Three bosons in a triple well, in one dimension

Three bosons (ħ = m = 1) move in the continuum on the whole line, in the potential v(x) = −6 exp(−(x + 3)²/0.5625) − 6 exp(−x²/0.5625) − 6.5 exp(−(x − 3)²/0.5625). They have the softened dipolar repulsion w(r) = 0.5/(r² + 1)^(3/2). E is the lowest level, and E′ the second level.

Bounds, including those on v, orbital energies and Onsager's cost, are rounded outwards (lower ones down, upper ones up). Gaps and the percentage recovered come from the printed numbers.

Cutting the line at ±6 with Neumann conditions can only lower E, and v ≥ −0.001 outside. With one, two or three particles out there, their repulsion dropped and the rest bounded as below, the energy is at least −8.486 − 0.001 = −8.487, −4.433 − 2 × 0.001 = −4.435 or −3 × 0.001 = −0.003. So a lower bound for |x| < 6 holds on the whole line, up to −8.487.

Inside the cuts, orbitals 1 to 3 have energies of at least −4.433, −4.035, −4.019. Dropping w gives E ≥ −3 × 4.433 = −13.299.

Onsager: w is positive definite, so the three particles with countercharges 0.5, 0.5 and 1.5 at −3, 0 and 3 have energy ≥ 0, self-terms included. In place of their repulsion, v gains 0.5w(|x + 3|) + 0.5w(|x|) + 1.5w(|x − 3|), at a cost of ½(3 + 0.5² + 0.5² + 1.5²)w(0) + w(3) + 0.75w(6) ≤ 1.455. The new levels inside the cuts give E ≥ −3 × 3.807 − 1.455 = −12.876, recovering 53% of w's effect (about 0.791).

A preliminary trial state gives E ≤ −12.5. Bazley's inequality w ≥ P[P(w + c)⁻¹P]⁻¹P − c holds for any projection P and shift c > 0. If P keeps the orbital products with energy under the cutoff −12.5 + 3c, all others stay at or above −12.5, and a finite matrix gives the bound. Projected singly, the pairs in the orbitals (1,1,1), even or odd under exchange, would trade means for harmonic means:
pair | number | ⟨w⟩ | 1/⟨1/(w + 0.1)⟩ − 0.1
(1,1) even | 3 | 0.382 | 0.346
First order is about −13.299 + 3 × 0.382 ≈ −12.153. The cutoff −12.2 keeps six states and gives −12.542. The best trial state's main configurations in the first eight orbitals have these uncertified weights.
orbitals | energy | in that matrix's lowest state | in the best trial state
(1,1,2) | −2 × 4.433 − 4.035 = −12.901 | 0.7174 | 0.6938
(1,1,3) | −2 × 4.433 − 4.019 = −12.885 | 0.2760 | 0.2862
(1,2,2) | −4.433 − 2 × 4.035 = −12.503 | 0.0034 | 0.0106
(1,3,3) | −4.433 − 2 × 4.019 = −12.471 | 0.0029 | 0.0089
(1,1,1) | −3 × 4.433 = −13.299 | 0.0003 | 0.0002
all others | – | under 0.0005 | 0.0003

Rayleigh–Ritz with walls at ±6 gives upper bounds, and gaps are relative to w's effect, 0.791.
c | cutoff | Neumann states | lower | upper | gap | time
0.1 | −12.2 | 6 | −12.542 | −12.506 | 4.6% | 30 ms
1 | −9.5 | 15 | −12.5161 | −12.5065 | 1.2% | 30 ms
2 | −6.5 | 57 | −12.5108 | −12.5072 | 0.46% | 30 ms
3 | −3.5 | 149 | −12.50890 | −12.50807 | 0.10% | 50 ms
7 | 8.5 | 999 | −12.508310 | −12.508265 | 0.0057% | 0.49 s
At the fixed cutoff −3.5, c = 0.15 gives −12.51549, c = 1.5 gives −12.50961, c = 3 gives −12.50890 and c = 3.3 gives only the omitted states' −3.5 − 3 × 3.3 = −13.4. Altogether −12.508310 ≤ E ≤ −12.508265.

The same method encloses the other states.
state | bound without w (inside the cuts) | main orbitals and weight | lower | upper | minus E
second level | −12.901 | (1,1,3), 69% | −12.471236 | −12.471192 | [0.037029, 0.037118]
third level | −12.885 | (1,2,2), 53% | −12.4435097 | −12.4435010 | [0.0647553, 0.0648090]

Other repulsions give:
w | E | E′ − E
0.05/(r² + 1)^(3/2) | [−13.18164, −13.18162] | [0.32339, 0.32343]
0.125/(r² + 1)^(3/2) | [−13.01016, −13.01011] | [0.21156, 0.21164]
0.25/(r² + 1)^(3/2) | [−12.72787, −12.72775] | [0.02780, 0.02798]
0.75/(r² + 1)^(3/2) | [−12.42608, −12.42606] | [0.11225, 0.11259]